A one-dimensional mixture of one Bose gas and two Fermi gases with contact repulsion

Spinless particles fill an infinite line, with ħ = 1, total density 1 and pair potentials λc δ(x − x′). We bound the ground-state energy per particle, E, at λ = 0.05, 0.2, 0.5 and 10.

Species | Density | Mass | c with A | c with B | c with C
A (boson) | 0.1 | 1 | 2 | 2 | 1
B (fermion) | 0.5 | 1 | 2 | – | 1
C (fermion) | 0.4 | 1 | 1 | 1 | –

Bounds on E and e(γ) are rounded outwards (lower ones down, upper ones up). Gaps come from the printed numbers.

A Lieb–Liniger gas of density n, inverse mass μ and coupling g has the energy density μn³e(γ)/2, with γ = g/(μn). Here e rises from γ at weak coupling to π²/3, and is enclosed from its integral equation, at the unrounded γ. The lowest state of any symmetry is bosonic, so this is a lower bound for any set of species that share μ and g. Split H into such pieces, where the μ's of those that hold a species add to at most its 1/mass, and the g's of those that hold a pair to at most its λc. The pieces' energies add to a lower bound. Like fermions never meet, so their coupling counts as ∞.

λ | Piece | n | μ | g | γ | e(γ) ≥ | Energy
0.05 | ABC | 1 | 0.015 | 0.05 | 3.33 | 1.43595 | 0.010770
0.05 | AB | 0.6 | 0.006 | 0.05 | 13.9 | 2.52643 | 0.001637
0.05 | B | 0.5 | 0.979 | ∞ | ∞ | 3.28986 | 0.201298
0.05 | C | 0.4 | 0.985 | ∞ | ∞ | 3.28986 | 0.103696
So E ≥ 0.3174.
0.2 | ABC | 1 | 0.061 | 0.2 | 3.28 | 1.422 | 0.0434
0.2 | AB | 0.6 | 0.024 | 0.2 | 13.9 | 2.526 | 0.0065
0.2 | B | 0.5 | 0.915 | ∞ | ∞ | 3.289 | 0.1881
0.2 | C | 0.4 | 0.939 | ∞ | ∞ | 3.289 | 0.0988
So E ≥ 0.336.
0.5 | ABC | 1 | 0.15 | 0.5 | 3.33 | 1.435 | 0.1076
0.5 | AB | 0.6 | 0.06 | 0.5 | 13.9 | 2.526 | 0.0164
0.5 | B | 0.5 | 0.79 | ∞ | ∞ | 3.289 | 0.1624
0.5 | C | 0.4 | 0.85 | ∞ | ∞ | 3.289 | 0.0895
So E ≥ 0.375.
10 | ABC | 1 | 1 | 10 | 10.0 | 2.310 | 1.155
So E ≥ 1.15. Unused coupling: AA 10, AB 10.

From above, a group of species shares one Lieb–Liniger wavefunction, with μ averaged over its particles and g over its pairs. Groups that overlap are independent, and add the mean field λc n n′ for each two of their species. Separate domains divide the line; n is then the density inside one, and its energy is weighted by its share.

λ | Group | Domain (share) | n | μ | g | γ | e(γ) ≤ | Energy
0.05 | A | 1 (1) | 0.1 | 1 | 0.1 | 1.00 | 0.6393 | 0.00032
0.05 | B | 1 (1) | 0.5 | 1 | ∞ | ∞ | 3.290 | 0.20563
0.05 | C | 1 (1) | 0.4 | 1 | ∞ | ∞ | 3.290 | 0.10528
Mean field adds 0.01700, so E ≤ 0.3283.
0.2 | A | 1 (1) | 0.1 | 1 | 0.4 | 4.00 | 1.585 | 0.0008
0.2 | B | 1 (1) | 0.5 | 1 | ∞ | ∞ | 3.290 | 0.2056
0.2 | C | 1 (1) | 0.4 | 1 | ∞ | ∞ | 3.290 | 0.1053
Mean field adds 0.0680, so E ≤ 0.380.
0.5 | A | 1 (1) | 0.1 | 1 | 1 | 10.0 | 2.311 | 0.0012
0.5 | B | 1 (1) | 0.5 | 1 | ∞ | ∞ | 3.290 | 0.2056
0.5 | C | 1 (1) | 0.4 | 1 | ∞ | ∞ | 3.290 | 0.1053
Mean field adds 0.1700, so E ≤ 0.483.
10 | A | 1 (0.09) | 10/9 | 1 | 20 | 18.0 | 2.672 | 0.165
10 | BC | 2 (0.91) | 90/91 | 1 | ∞ | ∞ | 3.290 | 1.448
So E ≤ 1.62.

Method | λ = 0.05 | λ = 0.2 | λ = 0.5 | λ = 10
E ≥, pieces of one species (0.02 s per λ) | 0.3112 | 0.311 | 0.312 | 0.31
E ≥, pieces of up to two species (0.05 s) | 0.3154 | 0.329 | 0.356 | 0.87
E ≥, pieces of up to three species (0.06 s) | 0.3174 | 0.336 | 0.375 | 1.15
E ≤, all independent | 0.3283 | 0.380 | 0.483 | 3.72
E ≤, one group | 1.6450 | 1.645 | 1.645 | 1.65
E ≤, all apart | 1.2715 | 1.332 | 1.397 | 1.62
E ≤, best grouping | 0.3283 | 0.380 | 0.483 | 1.62
best gap/upper bound | 3.3% | 12% | 22% | 29%